Torsional levels of 2-hydroxypyrazine

Let φ be the N–C–O–H dihedral angle of 2-hydroxypyrazine (SMILES Oc1cnccn1). In cm⁻¹, on 2π-periodic functions,

H = −F d²/dφ² + V, F = 21.1, V = 1862 − 768 cos φ − 1048 cos 2φ − 46 cos 3φ.

V was fitted to MP2/def2-TZVP energies along a relaxed scan (rms error 6 cm⁻¹), and F to the inverse reduced moment of inertia; the rounded numbers define H. Let E₀ < E₁ < … be the levels whose states are even in φ. Bound the ground level E₀ and the spacings above it, and find what they prove about the shape of 2-hydroxypyrazine. All claims are about this model, not about experiment.

Bounds, including derived ones, the tabulated min U and any figure marked "at least", are rounded outwards (lower ones down, upper ones up). Percentages come from the printed numbers.

Between 0° and 180°, V peaks at 99° (2958.0). The well at 0° has V = 0.00 and V″ = 5374.0, so its harmonic quantum is √(2·21.1·5374.0) = 476.22 and its harmonic ground level 238.11. The well at 180° has V = 1628.00 and V″ = 3010.0, so its harmonic quantum is √(2·21.1·3010.0) = 356.40 and its harmonic ground level 1806.20.

For any S(φ), Barta's inequality with exp S gives E₀ ≥ min U, where U = V − 21.1(S″ + S′²). A cosine series S makes U a polynomial in cos φ, whose minimum is checked by Sturm's theorem.

S = 11.0279 cos φ gives U ≈ 578.966 − 535.311 cos φ + 235.034 cos 2φ − 46.000 cos 3φ, with the minima 232.689 at 0° and 232.701 at 39°.

S = 10.972507 cos φ + 0.01507 cos 2φ gives a U with the minima 232.7918 at 0° and 232.7919 at 21°.

S = 11.190874 cos φ − 0.0726534 cos 2φ + 0.014783 cos 3φ gives a U with the minima 232.802588 at 9° and 232.802595 at 29°.

cosines in S | best min U found | distance to the upper bound 232.803141, relative to the zero-point energy 233 | time
1 | 232.68 | 0.053% | 100 ms
2 | 232.791 | 0.0052% | 100 ms
3 | 232.80258 | 0.00024% | 200 ms

Excited levels need another argument. Keep cos mφ for m ≤ M. Within the omitted waves H ≥ 21.1m², and only the first 3 of them couple back, so a finite matrix bounds every level from below. That floor passes E₂ only from m ≈ √(1801/21.1) = 9.2. The upper ends are Ritz values, and the results after this table use M = 24. Rows that would repeat the one above are left out.

M | E₀ | E₂ | time
4 | [6, 300] | [643, 1846] | 6 ms
8 | [231.8, 233.6] | [1470, 1801] | 7 ms
12 | [232.8026, 232.8042] | [1800.555767, 1800.555798] | 10 ms
16 | [232.803140, 232.803142] | [1800.555784, 1800.555785] | 10 ms
20 | [232.803140, 232.803141] | [1800.555784, 1800.555785] | 10 ms

In this table Barta's bound with 3 cosines is passed at M = 12. The lowest harmonic level, 238.11, is too high by at least 5.3.

With E₁ in [1118.9469, 1118.9470], the spacing E₁ − E₀ is 886.14 to 886.15. The same truncation works in the other sector, where the bounds are subtracted before rounding. Among sin mφ, the lowest level is 454.53 to 454.54 above E₀. E₀ is about 2725.2 below the lowest peak, at 99°.

Which levels belong to the well at 180°? A Ritz vector's residual, over the certified distance to the neighbouring levels, bounds the error in any probability (Davis–Kahan), here by 4×10⁻⁸. The weights from 99° to 180°, with its symmetric images, are:

level | energy | weight
E₀ | [232.803140, 232.803141] | ≤ 0.001
E₁ | [1118.9469, 1118.9470] | ≤ 0.001
E₂ | [1800.555784, 1800.555785] | ≥ 0.999

So E₂ is the first of these levels to lie mostly in that range, and it is below the well's rim, 2958.0. That conformer of 2-hydroxypyrazine is 1567.7 to 1567.8 cm⁻¹ above the ground level. Against the well at 0°, the minima alone would say 1628.00, and the harmonic levels 1568.09.

Gaps and ratios use the printed bounds unless stated. Intermediate decimals and uncertified values are each rounded from full precision.